Choosing moments to bound the energy of a seven-site cluster with 16 bonds in the Hubbard model

The seven sites have one orbital each, and the 16 bonds are 1–2–…–7, 1–3, 1–6, 1–7, 2–4, 2–7, 3–6, 3–7, 4–6, 4–7 and 5–7. The Hamiltonian is H = −t Σ hᵢⱼ + U Σ nᵢ↑nᵢ↓, where hᵢⱼ = Σσ (c†ᵢσ cⱼσ + h.c.) hops along a bond. Here t = 1 and U = 8, so energies are in units of t.

E₀ is the lowest energy of this finite lattice model with four electrons. Which of 12 families of constraints raise a lower bound on it most cheaply?

Bounds are rounded outwards (lower ones down, upper ones up), and in the table of candidates, shares between 1.5% and 2% are rounded down. Unless stated otherwise, gaps and percentages come from the printed numbers.

The one-electron levels are −4.710, −0.920, 0, 0.615, 1.362, 1.653 and 2, so four free electrons close a shell below a gap of 0.920, at a total of −11.26. With the interaction, the best determinant found, which breaks spin symmetry with |n↑ − n↓| up to 0.69, gives E₀ ≤ −7.6248, and a Lanczos vector of spin 0 over 441 determinants gives E₀ ≤ −8.8246. Their difference, 1.1998, serves as the correlation energy.

A ground state makes the matrix ⟨A†B⟩ positive semidefinite for A, B in any list of operators, and has ⟨A†(Σnᵢ − 4)⟩ = 0, so the least ⟨H⟩ under these conditions is a lower bound. The first list has 1, cᵢσ, nᵢ, nᵢ↑nᵢ↓, cᵢ↑cᵢ↓, the spins Sᵢ and their adjoints. Averaging over spin rotations and the symmetry (1↔2, 4↔6) leaves 99 unknown moments, and the bound is −11.2607, which up to rounding is no better than dropping the interaction. No state has the optimal moments found. They make site 5 empty, single and double with probabilities p₀ = 0.040, p₁ = 0.960 and p₂ = 0.000, for which Cauchy–Schwarz limits √(⟨h₄₅⟩² + ⟨h₅₆⟩² + ⟨h₅₇⟩²) to √(8p₁)(√p₀ + √p₂) = 0.55, yet they have √(1.115² + 1.115² + 0.612²) = 1.69.

At site 5 the equations of motion are
  [c₅↑, H] = −c₄↑ − c₆↑ − c₇↑ + 8n₅↓c₅↑,
  [n₅↓c₅↑, H] = 8n₅↓c₅↑ − (n₅↓c₄↑ − S⁻₅c₄↓ + c†₄↓c₅↑c₅↓) − (n₅↓c₆↑ − S⁻₅c₆↓ + c†₆↓c₅↑c₅↓) − (n₅↓c₇↑ − S⁻₅c₇↓ + c†₇↓c₅↑c₅↓).
They suggest some of these 12 candidates, each taken together with adjoints, spin-rotated images and i ↔ j:
- Hubbard operators: nᵢ↓cᵢ↑ on the 7 sites
- hops: Σσ c†ᵢσ cⱼσ on the 16 bonds
- singlet pairs: cᵢ↑cⱼ↓ − cᵢ↓cⱼ↑ on the 16 bonds
- spin-dressed electrons: Sᶻᵢcⱼ↑ + S⁻ᵢcⱼ↓ on the 16 bonds
- charge-dressed electrons: nᵢcⱼ↑ on the 16 bonds
- pair-dressed holes: c†ⱼ↓cᵢ↑cᵢ↓ on the 16 bonds
- assisted hops: Σσ (nᵢ,−σ − ½)c†ᵢσ cⱼσ on the 16 bonds
- distant spin dressings: Sᶻᵢcₖ↑ + S⁻ᵢcₖ↓ on the 5 pairs i, k two bonds apart
- distant charge dressings: nᵢcₖ↑ on the 5 pairs i, k two bonds apart
- two-site density matrices: ρ ⪰ 0 on the 16 bonds
- three-site density matrices: ρ ⪰ 0 on the 30 connected triples
- stationarity conditions: ⟨[H, A†B]⟩ = 0, true of any eigenstate, for A and B of the form cᵢ↑ or nᵢ↓cᵢ↑

Each round tries every candidate left. The table gives the share of the remaining gap that it closes, and in brackets the moments that it adds. Of those that close at least 2% and a third of the round's largest share, the best per added moment is kept. A row ends when its family is kept. We stop after six rounds. Figures for sets whose bounds aren't printed use unrounded values.

candidate | round 1 | round 2 | round 3 | round 4 | round 5 | round 6
Hubbard operators | 65% (37)
hops | 24% (234) | 7% (216) | 16% (213) | 10% (194) | 1.7% (128) | 0% (95)
singlet pairs | 20% (128) | 11% (110) | 10% (110) | 10% (110) | 0% (110) | <0.1% (77)
spin-dressed electrons | 0% (330) | 73% (339) | 61% (419) | 58% (501)
charge-dressed electrons | 11% (288) | 33% (297) | 32% (406) | 32% (378) | 48% (338)
pair-dressed holes | 50% (292) | 16% (356) | 10% (450) | 18% (560) | 40% (633) | 60% (730)
assisted hops | 37% (707) | 11% (676) | 21% (676) | 14% (655) | 1.8% (594) | 0% (500)
distant spin dressings | 0% (55) | 70% (72)
distant charge dressings | 0.1% (55) | 26% (72) | 27% (94)
two-site density matrices | 27% (28) | 20% (0) | 8% (0) | 10% (0) | 1.6% (0) | 0% (0)
three-site density matrices | 50% (1131) | 58% (1094) | 40% (1062) | 34% (1030) | 38% (806) | 26% (694)
stationarity conditions | 0% (46) | 5% (35) | 4% (35) | 6% (35) | 0.4% (35) | 1% (35)

round | added | moments | largest block | seconds for the kept set | E₀ ≥ | gap/correlation energy
1 | Hubbard operators | 136 | 10 | 0.05 | −9.6870 | 72%
2 | distant spin dressings | 208 | 16 | 0.08 | −9.0851 | 22%
3 | distant charge dressings | 302 | 22 | 0.1 | −9.0136 | 16%
4 | spin-dressed electrons | 803 | 40 | 0.8 | −8.9046 | 6.7%
5 | charge-dressed electrons | 1141 | 53 | 2.5 | −8.8666 | 3.5%
6 | pair-dressed holes | 1871 | 71 | 6.7 | −8.8416 | 1.4%

The spin-dressed electrons work together with the Hubbard operators: they raise the bound by under 0.001 in round 1, but by 0.632 in round 2. Once the distant spin dressings are in, the gain from three-site density matrices falls from 0.496 to 0.104. Leaving one family out of the final set multiplies its gap by 18 (Hubbard operators), 4.8 (distant spin dressings), 1.86 (distant charge dressings), 5.3 (spin-dressed electrons), 2.8 (charge-dressed electrons) and 2.5 (pair-dressed holes).

Here are some uncertified moments of the optima found, beside the symmetry-averaged trial state's. Spin correlations are left out where the energy needn't fix them yet.

moment | round 1 | round 2 | round 6 | trial state
⟨n₁⟩ | 0.640 | 0.619 | 0.645 | 0.645
⟨n₃⟩ | 0.458 | 0.501 | 0.490 | 0.494
⟨n₄⟩ | 0.592 | 0.565 | 0.549 | 0.548
⟨n₅⟩ | 0.650 | 0.667 | 0.683 | 0.683
⟨n₇⟩ | 0.428 | 0.464 | 0.438 | 0.438
⟨n₁↑n₁↓⟩ | 0.012 | 0.017 | 0.020 | 0.020
⟨n₃↑n₃↓⟩ | 0.012 | 0.018 | 0.018 | 0.018
⟨n₄↑n₄↓⟩ | 0.014 | 0.018 | 0.019 | 0.020
⟨n₅↑n₅↓⟩ | 0.004 | 0.016 | 0.025 | 0.026
⟨n₇↑n₇↓⟩ | 0.017 | 0.018 | 0.018 | 0.018
⟨h₁₂⟩ | 0.609 | 0.834 | 0.940 | 0.956
⟨h₁₃⟩ | 0.863 | 0.909 | 0.890 | 0.901
⟨h₁₆⟩ | 0.557 | 0.272 | 0.057 | 0.033
⟨h₁₇⟩ | 0.563 | 0.491 | 0.515 | 0.514
⟨h₃₄⟩ | 0.451 | 0.351 | 0.350 | 0.339
⟨S₁·S₂⟩ | – | – | −0.232 | −0.235
⟨S₁·S₃⟩ | – | – | −0.128 | −0.130
⟨S₁·S₆⟩ | – | – | −0.026 | −0.022
⟨S₁·S₇⟩ | – | – | −0.031 | −0.030

The mean occupations per one-electron orbital, each rounded on its own, are:

level | round 1 | round 2 | round 6 | trial state
−4.710 | 1.952 | 1.900 | 1.874 | 1.877
−0.920 | 1.317 | 1.515 | 1.621 | 1.639
0.000 | 0.674 | 0.398 | 0.209 | 0.183
0.615 | 0.047 | 0.030 | 0.120 | 0.116
1.362 | 0.003 | 0.044 | 0.033 | 0.033
1.653 | 0.006 | 0.076 | 0.083 | 0.088
2.000 | 0.000 | 0.037 | 0.059 | 0.065

With the multipliers checked in interval arithmetic, the families kept give −8.8416 ≤ E₀ ≤ −8.8246. For other values of U, here is the bracket with the first list and Hubbard operators, and the share of it that one more family closes.

U | −8 | −2 | 1 | 2 | 4 | 16
E₀ ≤ | −20.388 | −12.795 | −10.703 | −10.257 | −9.603 | −8.098
E₀ ≥ | −21.163 | −13.009 | −10.764 | −10.454 | −10.107 | −9.197
hops | 0% | 0% | 0% | 1% | 7% | 6%
singlet pairs | 0% | 0% | 0% | 0% | 8% | 9%
spin-dressed electrons | 12% | 31% | 74% | 75% | 76% | 70%
charge-dressed electrons | 40% | 44% | 55% | 44% | 37% | 31%
pair-dressed holes | 12% | 29% | 33% | 24% | 19% | 13%
assisted hops | 4% | 1% | 4% | 5% | 9% | 12%
distant spin dressings | 18% | 52% | 68% | 69% | 70% | 66%
distant charge dressings | 16% | 36% | 34% | 32% | 31% | 24%
two-site density matrices | 3% | 0.3% | 2% | 8% | 18% | 18%
three-site density matrices | 53% | 50% | 54% | 52% | 55% | 59%
stationarity conditions | 0.4% | 1% | 1% | 2% | 6% | 7%